Bose–Bose mixture on the pyrochlore lattice at filling 1/2 + 1/2

Each site of the infinite pyrochlore lattice (corner-sharing tetrahedra) holds any number of bosons a and b, with n = n_a + n_b. A site has 6 neighbours.
H = −Σ_⟨ij⟩ K_ij + Σ u_i, with K_ij = a_i†a_j + ½b_i†b_j + h.c. and u = 15n_a(n_a − 1) + 15n_b(n_b − 1) + (45/2)n_a n_b.
Bound e, the lowest energy per site at mean density ⟨n_a⟩ = 1/2 and ⟨n_b⟩ = 1/2.

Bounds and percentage ranges are rounded outwards (lower ends down, upper ends up), and the tail's coefficients down. Gaps and other percentages come from the printed numbers.

Anderson's bound writes H as a sum of overlapping cluster Hamiltonians h, each at least its lowest level. A chemical potential handles the density: replacing u by v = u − n_a − 3n_b shifts e by −2. Each h conserves N = Σ n, so small N can be diagonalized (levels at or near the minimum are rounded down, to certified floors). For the tail of large N, h is bounded by a sum of one-site floors, since K_ij ≤ κ_i + κ_j with κ = n_a + ½n_b, and minimizing over the composition gives u ≥ (105/8)n² − 15n. Of the coefficients of n_a and n_b, the lower is used for n.
A bond has h = −K₁₂ + (1/6)(v₁ + v₂). On |a, b⟩, |ab, 0⟩ (symmetrized) it is [−2/3, −3/2; −3/2, 37/12]. For N = 0…2 the lowest levels, with their (N_a, N_b), are 0, −1.167 (1, 0), −1.1929 (1, 1). For whole n the floor is 2.1875n² − (11/3)n ≥ 3n − 55/12 on each end, so h ≥ 3N − 55/6, which is at least −0.1667 from N = 3 on. So e ≥ 2 + 3 × (−1.1929) ≥ −1.579.

For the star of bonds around a site, let h be 0.71u − 7.26n_a − 7.55n_b at the centre, plus the mean of 0.29u − 1.09n_a − 1.47n_b − 3K over its 6 neighbours. For N = 0…10 the lowest levels, with their (N_a, N_b), are 0, −7.601 (0, 1), −8.046 (1, 1), −8.477 (3, 0), −8.824 (4, 0), −9.06 (5, 0), −9.1823 (5, 1), −9.1833 (3, 4), −8.684 (4, 4), −8.031 (5, 4), −7.264 (5, 5), and none is below −6.384 from there to N = 15. For whole n the floor is 9.31875n² − 20.91n ≥ 2n − 13.592 on the centre and 0.63437n² − (211/150)n ≥ 2n − 4.51067 on each of 6 tips, so h ≥ 2N − 40.657, which is at least −8.657 from N = 16 on. The stars add up to H with u replaced by u − 8.35n_a − 9.02n_b, so e ≥ 8.685 − 9.1833 ≥ −0.499.

Trial states bound e from above. The best Gutzwiller product of one-site states that was found has probabilities P(0), P(1), … ≈ 0.017, 0.967, 0.016, <0.001, … with |⟨a⟩| = 0.23 and |⟨b⟩| = 0.19. From its unrounded amplitudes, on-site energy 0.4131 and hopping −0.4266 give e ≤ −0.013. Products of clusters of 2 sites, holding 1/6 of the bonds, give −0.052. Those of 3 sites, holding 1/3 of the bonds, give −0.101.

In the table, a cluster's bonds first have equal weights within a class, each with its share of its ends. Then each u, n_a, n_b and bond gets its own weight. The chemical potential is optimized for every entry. Sectors up to the listed N are certified one by one, on symmetric states, which hold the lowest level by Perron–Frobenius. A 4-clique is four mutually bonded sites. Gaps from the reweighted bounds to −0.101 are relative to T = 0.300, the size of the hopping energy in the cluster product.
clusters | sites | N ≤ | states in the largest sector | e ≥ (equal) | e ≥ (reweighted) | gap | seconds
bonds | 2 | 18 | 50 | −1.579 | −1.579 | 493% | 0.4
pairs of adjacent bonds | 3 | 6 | 52 | −1.110 | −1.025 | 308% | 0.3
triangles | 3 | 6 | 19 | −1.017 | −1.017 | 305% | 0.09
4-cliques | 4 | 8 | 74 | −0.792 | −0.792 | 230% | 0.2
stars | 7 | 15 | 19299 | −0.568 | −0.499 | 133% | 44

Once averaged over the lattice's symmetries, a state has the same ⟨n⟩, ⟨u⟩ and ⟨K⟩ throughout each class, and reweighting exploits that. The optimum of the equally weighted stars has these uncertified averages:
part | averages | its best share of the class's u or K
α: 1 site of degree 6 | ⟨n⟩ = 1.00, ⟨u⟩ = 1.03 | 0.71
β: 6 sites of degree 1 | ⟨n⟩ = 1.00, ⟨u⟩ = 0.46 | 0.29
6 bonds α–β | ⟨K⟩ = 0.44 | 1.00
After reweighting, ⟨u⟩ = 0.80 on sites and ⟨K⟩ = 0.43 on bonds. Leaving the weights of n or of u unoptimized gives −0.528 or −0.567. With all weights free, also making equivalent sites agree on every P(n) up to n = 4 gives −0.498. At the reweighted optimum (−0.499) the 7-site cluster has N = 7, and P(n) ≈ 0.033, 0.935, 0.032, <0.001, … on a site of degree 6, against 0.008, 0.984, 0.008, <0.001, … in the cluster product. Thus −0.498 ≤ e ≤ −0.101, and the Gutzwiller bound is too high by 29% to 162% of T.

With the hopping scaled by s, using reweighted 4-cliques:
s | e ≥ | Gutzwiller e ≤
1/4 | −0.039 | 0.000
1/2 | −0.171 | 0.000
3/4 | −0.416 | 0.000
5/4 | −1.298 | −0.281
3/2 | −1.922 | −0.769
2 | −3.435 | −2.104
As e is concave in s, the true hopping energy at s = 1 is at least (−3.435 + 0.101)/1 = −3.334 and at most (−0.101 + 0.039)/0.75 < −0.082.